Exactly solvable pieces for the spin-3/2 Heisenberg model on the square-kagome lattice with the short diagonals of its octagons, J = (1, 1, 1, 1)

Spins 3/2 sit on the infinite square-kagome lattice with the short diagonals of its octagons. Its 2D cell has six sites (A1, A2, B1 to B4), and B2(1,0) is B2 shifted by (1,0) cells. Each cell's 20 bonds form four symmetry classes:
class 1, J₁ = 1: A1–B1, A1–B2, A1–B3, A1–B4, A2–B1, A2–B2(1,0), A2–B3(1,−1), A2–B4(0,−1) (making a connected net)
class 2, J₂ = 1: B1–B2, B1–B4(0,−1), B2–B3(0,−1), B3–B4 (making squares)
class 3, J₃ = 1: A1–A2, A1–A2(−1,0), A1–A2(0,1), A1–A2(−1,1) (short diagonals, making a connected net)
class 4, J₄ = 1: B1–B2(1,0), B1–B4, B2–B3, B3–B4(−1,0) (short diagonals, making squares)
H = Σ J Sᵢ·Sⱼ counts each bond once, with ħ = 1. Bound the ground-state energy per site, e.

Decimal bounds are rounded outwards (lower ones down, upper ones up). Gaps and percentages come from the printed numbers.

Let cₖ be the mean of ⟨S·S⟩ over class k. The classes have 4/3, 2/3, 2/3 and 2/3 bonds per site, so e = (4/3)c₁ + (2/3)c₂ + (2/3)c₃ + (2/3)c₄. An operator inequality on a small piece, averaged over its symmetry copies, constrains c₁, c₂, c₃ and c₄ in any state. Minimizing e under such constraints gives a lower bound. A piece's sites are numbered as listed, and a sum of spins shares its letter with its quantum number.

Single bonds allow −15/4 ≤ c₁, c₂, c₃, c₄ ≤ 9/4, so e ≥ −25/2, with the optimum c = (−15/4, −15/4, −15/4, −15/4).

Stars.
(a) On the six-arm star {B1, A1, A2, B2, B4, B2(1,0), B4(0,−1)}, K = S₂+…+S₇ and T = S₁+K give S₁·K = (1/2)T(T+1) − (1/2)K(K+1) − 15/8, with minimum −15 at (K, T) = (9, 15/2) (next −27/2 at (8, 13/2), then −12 at (7, 11/2)). Its bonds 1–2, 1–3 (class 1), 1–4, 1–7 (class 2) and 1–5, 1–6 (class 4) give 2c₁ + 2c₂ + 2c₄ ≥ −15, which the last optimum's −45/2 violates.
(b) On the eight-arm star {A1, A2, B1, B2, B3, B4, A2(−1,0), A2(0,1), A2(−1,1)}, K = S₂+…+S₉ and T = S₁+K give S₁·K = (1/2)T(T+1) − (1/2)K(K+1) − 15/8, with minimum −39/2 at (K, T) = (12, 21/2) (next −18 at (11, 19/2), then −33/2 at (10, 17/2)). Its bonds 1–3, 1–4, 1–5, 1–6 (class 1) and 1–2, 1–7, 1–8, 1–9 (class 3) give 4c₁ + 4c₃ ≥ −39/2, which the last optimum's −30 violates.
By (a) and (b), e = (1/3)(2c₁ + 2c₂ + 2c₄) + (1/6)(4c₁ + 4c₃) ≥ −5 − 13/4 = −33/4, now at c = (−21/8, −9/4, −9/4, −21/8).

Simplices.
(c) On the triangle {A1, B1, B4}, T = S₁+S₂+S₃ gives S₁·S₂ + S₁·S₃ + S₂·S₃ = (1/2)T(T+1) − 45/8, with minimum −21/4 at T = 1/2 (next −15/4 at 3/2, then −5/4 at 5/2). Its bonds 1–2, 1–3 (class 1) and 2–3 (class 4) give 2c₁ + c₄ ≥ −21/4, which the last optimum's −63/8 violates.
(d) The triangle {A1, B1, B2} has the levels of (c). Its bonds 1–2, 1–3 (class 1) and 2–3 (class 2) give 2c₁ + c₂ ≥ −21/4, which the last optimum's −15/2 violates.
The new optimum also rests on pieces of an earlier kind.
(e) On the four-arm star {A1, A2, A2(−1,0), A2(0,1), A2(−1,1)}, K = S₂+S₃+S₄+S₅ and T = S₁+K give S₁·K = (1/2)T(T+1) − (1/2)K(K+1) − 15/8, with minimum −21/2 at (K, T) = (6, 9/2) (next −9 at (5, 7/2), then −15/2 at (4, 5/2)). Its four bonds of class 3 give 4c₃ ≥ −21/2, which the last optimum's −9 satisfies.
(f) The four-arm star {B1, B2, B4, B2(1,0), B4(0,−1)} has the levels of (e). Its bonds 1–2, 1–5 (class 2) and 1–3, 1–4 (class 4) give 2c₂ + 2c₄ ≥ −21/2, which the last optimum's −39/4 satisfies.
By (e), (f), (c) and (d), e = (1/6)(4c₃) + (1/6)(2c₂ + 2c₄) + (1/3)(2c₁ + c₄) + (1/3)(2c₁ + c₂) ≥ −7/4 − 7/4 − 7/4 − 7/4 = −7, now at c = (−21/16, −21/8, −21/8, −21/8).

Complete multipartite pieces.
(g) On the square pyramid {A1, B1, B3, B2, B4}, K = S₂+S₃, L = S₄+S₅ and T = S₁+K+L give S₁·K + S₁·L + K·L = (1/2)T(T+1) − (1/2)L(L+1) − (1/2)K(K+1) − 15/8, with minimum −27/2 at (K, L, T) = (3, 3, 1/2) (next −12 at (3, 3, 3/2)). Its bonds 1–2, 1–3, 1–4, 1–5 (class 1), 2–4, 3–5 (class 2) and 2–5, 3–4 (class 4) give 4c₁ + 2c₂ + 2c₄ ≥ −27/2, which the last optimum's −63/4 violates.
By (e) and (g), e = (1/6)(4c₃) + (1/3)(4c₁ + 2c₂ + 2c₄) ≥ −7/4 − 9/2 = −25/4, now at c = (−21/16, −21/8, −21/8, −3/2).

Pieces with weighted inner bonds.
(h) On the 7-site piece {B1, A1, B2, B4, A2, B2(1,0), B4(0,−1)}, K = S₃+S₄, L = S₂+K, M = S₆+S₇, N = S₅+M, P = L+N and T = S₁+P give 7S₁·P + 3S₅·M + 3S₂·K = (7/2)T(T+1) − (7/2)P(P+1) + (3/2)N(N+1) − (3/2)M(M+1) + (3/2)L(L+1) − (3/2)K(K+1) − 195/8, with minimum −84 at (K, L, M, N, P, T) = (3, 5/2, 3, 5/2, 5, 7/2), (3, 5/2, 3, 7/2, 6, 9/2) and (3, 7/2, 3, 7/2, 7, 11/2) (next −81), up to swapping like groups of sites. Its bonds 1–2, 1–5, 2–3, 2–4, 5–6, 5–7 (class 1), 1–3, 1–7 (class 2) and 1–4, 1–6 (class 4), counted with their weights, give 26c₁ + 14c₂ + 14c₄ ≥ −84, which the last optimum's −735/8 violates.
(i) On the four-triangle windmill {A1, A2, B1, B2, A2(−1,0), B3, A2(−1,1), B4, A2(0,1)}, K = S₂+S₃, L = S₄+S₅, M = S₆+S₇, N = S₈+S₉, P = K+L+M+N and T = S₁+P give 2S₁·P + S₈·S₉ + S₆·S₇ + S₄·S₅ + S₂·S₃ = T(T+1) − P(P+1) + (1/2)N(N+1) + (1/2)M(M+1) + (1/2)L(L+1) + (1/2)K(K+1) − 75/4, with minimum −30 at (K, L, M, N, P, T) = (2, 2, 2, 2, 8, 13/2), (2, 2, 2, 3, 9, 15/2), (2, 2, 3, 3, 10, 17/2), (2, 3, 3, 3, 11, 19/2) and (3, 3, 3, 3, 12, 21/2) (next −29), up to swapping like groups of sites. Its eight class-1 and four class-3 bonds, counted with their weights, give 12c₁ + 8c₃ ≥ −30, which the last optimum's −147/4 violates.
By (e), (h) and (i), e = (19/126)(4c₃) + (1/21)(26c₁ + 14c₂ + 14c₄) + (1/126)(12c₁ + 8c₃) ≥ −19/12 − 4 − 5/21 = −163/28, now at c = (−3/4, −11/4, −21/8, −13/7).

Trial states give upper bounds.
Put A2, B2 and B4 down and A1, B1 and B3 up in every cell. Then 4 of 8, 4 of 4, 4 of 4 and 4 of 4 bonds are antiparallel, so c = (0, −9/4, −9/4, −9/4) and e ≤ −9/2 = −4.5.
On each antiparallel bond, with i up and j down, now apply exp(−2iθ SˣᵢSʸⱼ), and write s = sin θ, u = cos θ. These gates commute, and a partner of spin S shortens a site's mean spin by u^(2S). Summing 2S over a site's partners gives m = 18 (A1, A2) and 15 (B1, B2, B3, B4). With g = uᵐ⁻¹, a gated bond's ⟨S·S⟩ is multiplied by gᵢgⱼ + s(gᵢ + gⱼ), and any other's by u^(2S) for each partner that its ends don't share:
  c₁ = (9/8)u¹⁵ − (9/8)u³¹ − (9/8)su¹⁴ − (9/8)su¹⁷
  c₂ = −(9/4)u²⁸ − (9/2)su¹⁴
  c₃ = −(9/4)u³⁴ − (9/2)su¹⁷
  c₄ = −(9/4)u²⁸ − (9/2)su¹⁴
At s = 0.07, c ≈ (−0.10983, −2.40482, −2.37186, −2.40482) and e ≤ −4.9341.

Each row keeps the pieces above it, except in the last column. Gaps run from the exact fractions above to the −4.9341 of the gated state, relative to its magnitude.
pieces added | inequalities kept for these pieces (the strongest for each left side) | e ≥ | gap | e ≥ from these and single bonds
single bonds | 8 | −12.5000 | 153% | −12.5000
stars | 22 | −8.2500 | 67% | −8.2500
simplices | 3 | −7.0000 | 42% | −8.5000
complete multipartite pieces | 9 | −6.2500 | 27% | −6.5000
pieces with weighted inner bonds | 316 | −5.8215 | 18% | −6.0290
The last column also rests on:
  4c₃ ≥ −12, from equal weights on the square {A1, A1(1,0), A2, A2(0,1)} (opposite corners first)
  3c₁ + 6c₃ ≥ −75/4, from weights 2 (1–2, 1–3, 1–4, 1–5) and 1 (4–5) on the 5-site piece {A1, A2(−1,0), A2(0,1), A2, B1}
  4c₁ + 4c₂ + 3c₃ + 4c₄ ≥ −129/4, from weights 3 (6–7) and 2 (1–2, 1–3, 1–4, 1–5, 1–6, 1–7) on the 7-site piece {B1, B2, B4, B2(1,0), B4(0,−1), A1, A2}
  for simplices, e = (2/3)c₂ + (2/3)c₃ + (2/3)(2c₁ + c₄) ≥ −5/2 − 5/2 − 7/2 = −17/2
  for complete multipartite pieces, e = (1/6)(4c₃) + (1/3)(4c₁ + 2c₂ + 2c₄) ≥ −2 − 9/2 = −13/2
  for pieces with weighted inner bonds, e = (2/23)(3c₁ + 6c₃) + (10/207)(4c₁ + 4c₂ + 3c₃ + 4c₄) + (7/207)(26c₁ + 14c₂ + 14c₄) ≥ −75/46 − 215/138 − 196/69 = −416/69
Of the inequalities kept in all rows together, 338 aren't printed above, as no bound in the table needs them.

So −5.8215 ≤ e ≤ −4.9341. The gated state leaves slack 1.0126 in (e), 13.8095 in (h) and 9.7072 in (i). Multiplied by 19/126, 1/21 and 1/126, that is 17%, 74% and 9% of the gap of 0.8874. With e ≤ −4.9341, single bonds and the lettered inequalities force −1.731 ≤ c₁ ≤ 0.237; c₂ ≤ 0.474; −2.625 ≤ c₃ ≤ −1.153; c₄ ≤ 0.474.

Varying J₄ alone also uses:
  14c₁ + 8c₂ ≥ −69/2, from weights 4 (1–2, 1–3, 1–4, 1–5) and 3 (2–3, 4–5) on the bow tie {B1, A1, B2, A2, B4(0,−1)}
  13c₁ + 7c₂ + 14c₄ ≥ −63, from weights 7 (1–2, 1–3, 1–4, 1–5) and 3 (3–4, 3–5) on the 5-site piece {B1, B2(1,0), A1, B2, B4}
  8c₁ + 6c₂ + 8c₃ ≥ −87/2, from weights 3 (6–7, 8–9) and 2 (1–2, 1–3, 1–4, 1–5, 1–6, 1–7, 1–8, 1–9) on the 9-site piece {A1, A2, A2(−1,0), A2(0,1), A2(−1,1), B1, B2, B3, B4}
  8c₁ + 8c₃ + 6c₄ ≥ −87/2, from weights 3 (6–7, 8–9) and 2 (1–2, 1–3, 1–4, 1–5, 1–6, 1–7, 1–8, 1–9) on the 9-site piece {A1, A2, A2(−1,0), A2(0,1), A2(−1,1), B1, B4, B2, B3}
  28c₁ + 16c₃ ≥ −63, from weights 4 (1–2, 1–3, 1–4, 1–5, 1–6, 1–7, 1–8, 1–9) and 3 (2–3, 4–5, 6–7, 8–9) on the four-triangle windmill {A1, A2, B1, B2, A2(−1,0), B3, A2(−1,1), B4, A2(0,1)}
The bound is then a broken line:
J₄ | optimal c | e ≥
0 to 7/16 | (−37/44, −125/44, −217/88, −123/77) | −205/44 − (82/77)J₄
7/16 to 1 | (−3/4, −11/4, −21/8, −13/7) | −55/12 − (26/21)J₄
1 to 31/28 | (−3/4, −13/7, −21/8, −11/4) | −335/84 − (11/6)J₄
31/28 to 2 | (−9/16, −219/112, −21/8, −3) | −213/56 − 2J₄